Ground-state positivity for four Pauli strings on four qubits

Each site has a spin ½ with Pauli matrices X, Y, Z, and a string is a product of these. Without a trial state, bound ⟨O⟩ from below in every ground state, for
  (a) H = −4Z₁Z₂ + X₁X₄ + 3X₃X₄ − X₁Z₂Y₃
    O = −X₃X₄
  (b) H = −Z₁Z₂ + 2X₁X₄ + X₃X₄ + X₁Z₂Y₃
    O = −X₁X₄
  (c) H = −Z₁Z₂ − X₁X₄ + X₃X₄ − X₁Z₂Y₃
    O = X₁Z₂Y₃

Lower bounds are rounded down. Percentages come from the rounded numbers as printed.

(a) No operator A can lower a ground state's energy E₀, so ⟨A†[H, A]⟩ = ⟨A†(H − E₀)A⟩ ≥ 0. Write Re for the Hermitian part. A commutator with H has mean 0 in any eigenstate. Take
  A₁ = 8Z₃ + 10iY₃X₄ − iX₁Z₂X₃
    [H, A₁] = −8Y₁X₃ − 48iY₃X₄ − 58Z₃ − 16iX₁Z₂X₃
    Re(A₁†[H, A₁]) = −928 + 8Z₁Z₂ − 964X₃X₄ + 70X₁Z₂Y₃ + 80Y₁Z₃X₄
  i[H, X₁Z₂Z₃X₄]/2 = 4Y₁Z₃X₄ + 3X₁Z₂Y₃ + X₃X₄, whose mean is 0
Let W = Re(A₁†[H, A₁]) − 20(i[H, X₁Z₂Z₃X₄]/2), and compare it with O term by term:
operator | coefficient in W | in 984·O
X₃X₄ | −964 − 20 = −984 | −984
Z₁Z₂ | 8 | 0
X₁Z₂Y₃ | 70 − 20·3 = 10 | 0
Y₁Z₃X₄ | 80 − 20·4 = 0 | 0
1 | −928 | 0
So 984·O = W + 928 − 8Z₁Z₂ − 10X₁Z₂Y₃. As ⟨W⟩ ≥ 0 and no string's mean exceeds 1 in size, ⟨O⟩ ≥ (928 − 8 − 10)/984 = 455/492 ≥ 0.9247.

Numerically (uncertified) the least mean is 0.988, of which the bound proves 94%.

(b) Squares have nonnegative means in any state. Take
  A₁ = 4Z₄ + 3iX₁Y₄ + iX₃Y₄
    [H, A₁] = 6Y₁Z₂Y₄ − 16iX₁Y₄ − 14Z₄ − 10X₁X₃Z₄ − 8iX₃Y₄ + 2X₁Z₂Z₃Y₄
    Re(A₁†[H, A₁]) = −112 + 18Z₁Z₂ − 116X₁X₄ − 80X₁X₃ − 76X₃X₄ − 2X₁Z₂Y₃
  A₂ = 7Z₁Z₂ + 6iY₁Z₂X₄ + 2iY₁Y₃
    [H, A₂] = −12X₁X₄ − 4X₁Z₂Y₃ − 28iY₁Z₂X₄ − 28Z₁Z₂ − 20Z₁Y₃X₄ − 4Y₁Z₃X₄ − 14iY₁Y₃
    Re(A₂†[H, A₂]) = −392 + 80Z₁Z₂ − 404X₁X₄ − 280Z₂Y₃X₄ − 8X₃X₄ − 274X₁Z₂Y₃ + 48Z₁Y₃X₄
  A₃ = 5 + 5X₁X₄ + 2X₃X₄ + 4X₁Z₂Y₃ + 2X₁X₃ + 3Z₂Y₃X₄
    A₃² = 83 + 82X₁X₄ + 40X₃X₄ + 70X₁Z₂Y₃ + 40X₁X₃ + 70Z₂Y₃X₄
  i[H, Y₁Z₂X₄]/2 = −X₁X₄ − 2Z₁Z₂ − Z₁Y₃X₄, whose mean is 0
Let W = 2Re(A₁†[H, A₁]) + Re(A₂†[H, A₂]) + 4A₃² + 52(i[H, Y₁Z₂X₄]/2):
operator | in W | in 360·O
X₁X₄ | 2·(−116) − 404 + 4·82 + 52·(−1) = −360 | −360
Z₁Z₂ | 2·18 + 80 + 52·(−2) = 12 | 0
X₁X₃ | 2·(−80) + 4·40 = 0 | 0
X₃X₄ | 2·(−76) − 8 + 4·40 = 0 | 0
X₁Z₂Y₃ | 2·(−2) − 274 + 4·70 = 2 | 0
Z₂Y₃X₄ | −280 + 4·70 = 0 | 0
Z₁Y₃X₄ | 48 + 52·(−1) = −4 | 0
1 | 2·(−112) − 392 + 4·83 = −284 | 0
So 360·O = W + 284 − 12Z₁Z₂ − 2X₁Z₂Y₃ + 4Z₁Y₃X₄. Thus ⟨O⟩ ≥ (284 − 12 − 2 − 4)/360 = 133/180 ≥ 0.7388.

Numerically the least mean is 0.925, of which the bound proves 80%.

(c) Take
  A₁ = 9Z₁ − 2iY₁Z₂Y₃ − 6iY₁X₄
    [H, A₁] = 4X₁Y₃ + 12X₁Z₂X₄ + 18iY₁X₄ − 16Z₁Z₂Y₃X₄ − 16Z₁ + 4Y₁Z₂Z₃X₄ + 18iY₁Z₂Y₃
    Re(A₁†[H, A₁]) = −288 + 80Z₁Z₂ + 290X₁X₄ − 288Z₂Y₃X₄ − 8X₃X₄ + 290X₁Z₂Y₃ + 48Z₁Y₃X₄
  A₂ = 9Z₃ + 4iX₁Z₂X₃ + 9iY₃X₄
    [H, A₂] = 8Y₁X₃ − 18iY₃X₄ − 26Z₃ − 18iX₁Z₂X₃
    Re(A₂†[H, A₂]) = −468 + 32Z₁Z₂ − 396X₃X₄ + 266X₁Z₂Y₃ − 72Y₁Z₃X₄
  A₃ = 9 − 9X₁Z₂Y₃ − 5Z₁Z₂ − 7X₁X₄ − 4iY₁Y₃ + 7Z₂Y₃X₄
    A₃†A₃ = 301 − 220X₁Z₂Y₃ − 162Z₁Z₂ − 252X₁X₄ + 252Z₂Y₃X₄ − 126Z₁Y₃X₄
  i[H, Y₁Y₃]/2 = −X₁Z₂Y₃ + Z₁Y₃X₄ − Y₁Z₃X₄ + Z₁Z₂, whose mean is 0
  i[H, X₁Z₂Z₃X₄]/2 = Y₁Z₃X₄ + X₁Z₂Y₃ + X₃X₄, whose mean is 0
Let W = 7Re(A₁†[H, A₁]) + 2Re(A₂†[H, A₂]) + 8A₃†A₃ + 672(i[H, Y₁Y₃]/2) + 830(i[H, X₁Z₂Z₃X₄]/2):
operator | in W | in 960·O
X₁Z₂Y₃ | 7·290 + 2·266 + 8·(−220) + 672·(−1) + 830 = 960 | 960
Z₁Z₂ | 7·80 + 2·32 + 8·(−162) + 672 = 0 | 0
X₁X₄ | 7·290 + 8·(−252) = 14 | 0
Z₂Y₃X₄ | 7·(−288) + 8·252 = 0 | 0
X₃X₄ | 7·(−8) + 2·(−396) + 830 = −18 | 0
Z₁Y₃X₄ | 7·48 + 8·(−126) + 672 = 0 | 0
Y₁Z₃X₄ | 2·(−72) + 672·(−1) + 830 = 14 | 0
1 | 7·(−288) + 2·(−468) + 8·301 = −544 | 0
So 960·O = W + 544 − 14X₁X₄ + 18X₃X₄ − 14Y₁Z₃X₄. Thus ⟨O⟩ ≥ (544 − 14 − 18 − 14)/960 = 83/160 ≥ 0.5187.

Numerically the least mean is 0.577, of which the bound proves 90%.